How low can the lattice energy of rigid-ion K₄F₂S be, over all crystal structures?

Ions are modelled as classical hard spheres with central point charges: K⁺ of radius 1.4 Å, F⁻ of radius 1.35 Å and S²⁻ of radius 1.85 Å. Two ions that don't overlap have the energy Z_i Z_j/r, with r in Å, so the unit is e²/(4πε₀ Å), about 14.4 eV. The radii only define a model, which needn't reproduce a real compound. Bound E₀, the infimum of the Ewald energy per formula unit over all periodic arrangements with the composition K₄F₂S, at any density and with any cell.

Bounds are rounded outwards (lower ones down, upper ones up), and the separate crystals' energies up. Gaps come from the printed bounds, as does the final percentage saved, which is rounded up.

Onsager spreads each charge over its ion's surface. By Newton's theorem no pair energy changes, and the total with the self-energies Z²/(2R) is a nonnegative field energy. So E₀ ≥ −(4/1.4 + 2/1.35 + 4/1.85)/2 ≈ −(2.8571 + 1.4815 + 2.1622)/2 ≥ −3.251. Shells of like sign may overlap, since that only lowers their repulsion. So the cations' shells can grow by δ if the anions' shrink by δ. The best δ solves 4/(1.4 + δ)² = 2/(1.35 − δ)² + 4/(1.85 − δ)², and δ = −0.04 gives E₀ ≥ −(4/1.36 + 2/1.39 + 4/1.89)/2 ≈ −(2.9412 + 1.4388 + 2.1164)/2 ≥ −3.249.

The contact distances are K–K 2.8, K–F 2.75, K–S 3.25, F–F 2.7, F–S 3.2, S–S 3.7, and the radius ratios are 1.04 and 0.76. Each structure type (or its antitype) below has its free parameters tuned within a range and is shrunk until ions touch. Only the nearest shells are listed.
type | F around K | S around K | touching, to 0.5% | volume (Å³) | E, at most
spinel | 3 at 2.77, 1 at 4.72 | 1 at 3.25, 3 at 5.22 | K–S | 231 | −2.5548
K₂NiF₄ (c/a = 2.8) | 0.5 at 2.75, 2 at 4.49 | 1.5 at 3.25–3.26, 4 at 7.27–7.28 | K–F, K–S | 385 | −2.4287
The first is Fd-3m (origin choice 1) with a = 12.26, S at (0, 0, 0), F at (5/8, 5/8, 5/8), K at (0.403, 0.403, 0.403). Separate crystals, 2 KF (CsCl type, −0.64097 each) + K₂S (fluorite type, −1.55039), give −2.8323, which is lower.
The spinel type lies 0.6942 above the better smearing bound. No shells overlap in it, so all of that is field energy.

More generally, replace each pair energy by a smooth h_ij(r) that is no larger beyond contact. If the matrix of Fourier transforms ĥ_ij(k) is positive semidefinite, the sum of h over all pairs and self-pairs is a sum of squares over k, so E₀ ≥ −[4h_KK(0) + 2h_FF(0) + h_SS(0)]/2. A semidefinite program takes h_ij as a Gaussian-smoothed pair energy plus a polynomial in r² times a Gaussian, and interval arithmetic verifies it. Its dual is the relaxed optimum, a set of neighbour shells (uncertified, and counted only above 0.02 neighbours) that no crystal need have. Gaps are relative to the best lattice energy found.
method | F touching K | S touching K | h_KK(0), h_FF(0), h_SS(0) | lower bound | gap | seconds (per Gaussian width)
ionic radii | – | – | 0.7143, 0.7407, 2.1622 | −3.251 | 15% | –
shifted radii | – | – | 0.7353, 0.7194, 2.1164 | −3.249 | 15% | –
degree 3 | 4.44 | 2.95 | 0.651, 0.678, 2.002 | −2.981 | 5.3% | 0.7
degree 7 | 3.61 | 2.75 | 0.6520, 0.6499, 1.9133 | −2.9106 | 2.8% | 0.9
degree 15 | 3.56 | 2.76 | 0.64997, 0.64812, 1.91168 | −2.9039 | 2.5% | 2.1
degree 23 | 3.56 | 2.76 | 0.64995, 0.64798, 1.91155 | −2.9037 | 2.5% | 5.3
So −2.9037 ≤ E₀ ≤ −2.8323.

nearest shells | relaxed optimum | spinel type
K around K | 9.64 at 3.58, 15 at 5.41 | 3 at 3.36, 6 at 4.39
F around K | 3.56 at 2.75, 10.2 at 5.41 | 3 at 2.77, 1 at 4.72
S around K | 2.76 at 3.25, 7.66 at 5.99 | 1 at 3.25, 3 at 5.22
F around F | 3.22 at 3.57, 7.02 at 5.36 | 6 at 4.34, 12 at 7.51
S around F | 5.55 at 4.20, 2.26 at 5.94 | 6 at 5.08, 8 at 7.97
S around S | 3.6 at 4.83, 7.2 at 6.51 | 4 at 5.31, 12 at 8.67
Without the hard cores between like charges, the gap grows by less than a hundredth of itself.

So forming K₄F₂S from the separate crystals above can save at most 2.6% of their lattice energy.